The best shape of cluster for the extended Hubbard model on the tetragonal lattice at n = 3/8

Spin-½ electrons move on an infinite three-dimensional lattice. The bond vectors, in the lattice basis, are of two types:
  α (in the layers): (1,0,0), (0,1,0), with t = 1, V = 1
  β (between layers): (0,0,1), with t = 0.7, V = 0.7
Each site has six bonds.

  H = Σ_bonds [−t T_ij + V n_i n_j] + Σ_sites U d_i,

with T_ij = Σ_σ (c†_iσ c_jσ + h.c.), n_i = n_i↑ + n_i↓ and d_i = n_i↑ n_i↓. Here U = 4. There are n = 3/8 electrons per site, and e is the ground-state energy per site.

Which of these clusters of six sites gives the highest lower bound on e? Sites are named by position, so 100 is the site at (1,0,0).
  (a) 000 001 002 003 004 010
  (b) 000 001 002 010 012 110
  (c) 011 012 100 110 111 120
  (d) 011 012 100 110 111 121
  (e) 010 011 012 021 101 111
  (f) 011 101 110 111 121 211
  (g) 000 001 002 010 011 012
  (h) 000 001 010 011 100 101
  (i) 000 001 010 011 100 110

Bounds are rounded outwards (lower ones down, upper ones up). Gaps come from the printed numbers.

Averaging a ground state over the lattice's symmetries keeps its energy and gives equivalent terms equal means. So if a cluster operator h has the same total coefficient, for each type of term, as one cell of H − μ Σ n_i, then e − 0.375μ = ⟨h⟩, which is at least the lowest level λ of h over all sectors of particle number and Sᶻ. Each bound has its own best μ, and a cluster's means refer to a mixture of the lowest states of h with the right density. A cell has two α bonds and one β bond, so with the sites numbered as listed, equal weights are:
cluster | bonds | shape | weight of a bond (α, β) | of a site
(a) | α 16, β 12 23 34 45 | path | 2, 1/4 | 1/6
(b) | α 14 35 46, β 12 23 | path | 2/3, 1/2 | 1/6
(c) | α 15 34 46, β 12 45 | tree | 2/3, 1/2 | 1/6
(d) | α 15 34 56, β 12 45 | tree | 2/3, 1/2 | 1/6
(e) | α 24 26 56, β 12 23 | tree | 2/3, 1/2 | 1/6
(f) | α 14 24 45 46, β 34 | star | 1/2, 1 | 1/6
(g) | α 14 25 36, β 12 23 45 56 | two 4-rings | 2/3, 1/4 | 1/6
(h) | α 13 15 24 26, β 12 34 56 | two 4-rings | 1/2, 1/3 | 1/6
(i) | α 13 15 24 36 56, β 12 34 | two 4-rings | 2/5, 1/2 | 1/6

Upper bounds come from trial states. Uncorrelated sites, filled at random so as to minimize just the on-site terms, have energy 243/640. A Hartree–Fock state with no appreciable local spins and about equal densities on all sites gives e ≤ −0.7568. Separate rods holding 2/3 of the bonds, in matrix-product states of bond dimension 50, give e ≤ −0.5958. A gap is the distance from a lower bound to −0.7568, relative to the energy 243/640 + 0.7568 ≈ 1.1365 gained over the uncorrelated sites.

Each bound is at its best μ. N lists the particle numbers in one optimal mixture, with uncertified probabilities.
cluster | equal weights | optimized weights | gap | N | seconds
(a) | −2.8263 | −1.8695 | 98% | 2 (0.75), 3 (0.25) | 0.5
(b) | −1.8560 | −1.7548 | 88% | 2 (0.75), 3 (0.25) | 0.3
(c) | −1.8842 | −1.7108 | 84% | 2 (0.75), 3 (0.25) | 0.3
(d) | −1.8712 | −1.6909 | 82% | 2 (0.75), 3 (0.25) | 0.5
(e) | −1.9211 | −1.6288 | 77% | 2 (0.81), 3 (0.13), 4 (0.06) | 0.4
(f) | −1.8928 | −1.5688 | 71% | 2 (0.92), 5 (0.08) | 0.2
(g) | −1.7476 | −1.7376 | 86% | 2 (0.75), 3 (0.25) | 0.2
(h) | −1.6669 | −1.6115 | 75% | 2 (0.75), 3 (0.25) | 0.2
(i) | −1.6395 | −1.6054 | 75% | 2 (0.75), 3 (0.25) | 0.2

Cluster (f) is best after optimization, while with equal weights (i) is best. More bonds do not settle it: (g) has 7, against 5 in (f). Reweighting helps (a) most, by 0.9568.

The weights of (a), at μ = −3.83, round to
  h = −2 T_16 − 0.32 T_12 − 0.29 T_23 − 0.07 T_34 − 0.02 T_45 + 0.92 d_1 + 2.54 d_2 + 0.86 d_3 + 0.13 d_4 + 0.04 d_5 − 0.49 d_6 + 2 n_1 n_6 + 0.7 n_1 n_2 + 0.09 n_2 n_3 − 0.1 n_3 n_4 + 0.01 n_4 n_5 + 1.8 n_1 + 0.05 n_2 + 0.21 n_3 + 0.07 n_4 + 1.7 n_6.
With 0, 1, 2, … electrons the lowest levels are about 0.00, −0.411, −0.433, −0.434, −0.413, −0.34, −0.19, 0.18, 0.93, 2.21, 5.32, 13.31, 22.46. The proved minimum gives e ≥ −0.4338 − 3.83 × 0.375 ≥ −1.8701. A separate certificate, not shown, has less rounded coefficients, and its own minimum over all particle numbers gives −1.8695.

The weights of (i), at μ = −0.6, round to
  h = −0.37 T_13 − 1.35(T_15 + T_36)/2 − 0.17 T_24 − 0.11 T_56 − 0.7(T_12 + T_34)/2 + 2.45(d_1 + d_3)/2 + 0.59(d_2 + d_4)/2 + 0.96(d_5 + d_6)/2 + 0.93 n_1 n_3 + 0.51(n_1 n_5 + n_3 n_6)/2 + 0.15 n_2 n_4 + 0.41 n_5 n_6 + 0.7(n_1 n_2 + n_3 n_4)/2 + 0.6(n_1 + n_3)/2 − 0.19(n_2 + n_4)/2 + 0.19(n_5 + n_6)/2.
The levels are about 0.00, −0.84, −1.381, −1.382, −1.25, −0.93, −0.46, 0.42, 1.47, 3.80, 6.65, 10.86, 16.00. The proved minimum gives e ≥ −1.3819 − 0.6 × 0.375 = −1.6069. A separate certificate with less rounded coefficients gives −1.6054.

For (f), at μ = −0.13, h is the sum over rows of the coefficient times the average of the operators.
operators | equal share | mean at equal shares (uncertified) | optimized coefficient, rounded
d_i, total 4:
  d_1, d_2, d_5, d_6 | 2/3 | 0.01 | 1.01
  d_3 | 1/6 | 0.02 | 0.3
  d_4 | 1/6 | 0.19 | 2.69
n_i, total 0.13:
  n_1, n_2, n_5, n_6 | 2/3 | 0.27 | −0.73
  n_3 | 1/6 | 0.35 | −0.07
  n_4 | 1/6 | 0.83 | 0.93
The terms that leave no choice add −2(T_14 + T_24 + T_45 + T_46)/4 − 0.7 T_34 + 2(n_1 n_4 + n_2 n_4 + n_4 n_5 + n_4 n_6)/4 + 0.7 n_3 n_4.
The levels are about 0.00, −0.94, −1.520, −1.496, −1.511, −1.523, −1.43, −1.29, −1.16, −1.04, −0.79, 5.85, 15.06. The proved minimum gives e ≥ −1.5227 − 0.13 × 0.375 ≥ −1.5715. A separate certificate with less rounded coefficients gives −1.5688. Equal weights let ⟨n_4⟩ exceed ⟨n_1⟩ by 0.56, and the optimum brings both to about 0.38.

The gap 0.8120 of (f) splits among the terms of H by the difference of their uncertified means:
term | coefficient per site | mean in the bound | in the best trial state | part of the gap
T_ij on α bonds | −2 | 0.6765 | 0.4999 | 0.3532
T_ij on β bonds | −0.7 | 0.7394 | 0.2960 | 0.3104
d_i | 4 | 0.0252 | 0.0352 | 0.0400
n_i n_j on α bonds | 2 | 0.0770 | 0.1094 | 0.0648
n_i n_j on β bonds | 0.7 | 0.0676 | 0.1297 | 0.0435
These approximate parts add up to 0.8119.

Two shapes can share H, each adding its own λ. Pairing (f) with (g) gives −1.5636, with (i) −1.5673 and with (a) −1.5686, and pairing it with (b), (c), (d), (e) or (h) gains nothing at this precision.

Result: −1.5636 ≤ e ≤ −0.7568, a gap of 71%. The lower bound comes from pairing (f) with (g), by a separate certificate that is not shown.

With U and V tripled, the optimized bounds become (a) −1.7639, (b) −1.5242, (c) −1.3707, (d) −1.3471, (e) −1.2101, (f) −1.0350, (g) −1.4947, (h) −1.2494 and (i) −1.1824, so the lead is unchanged.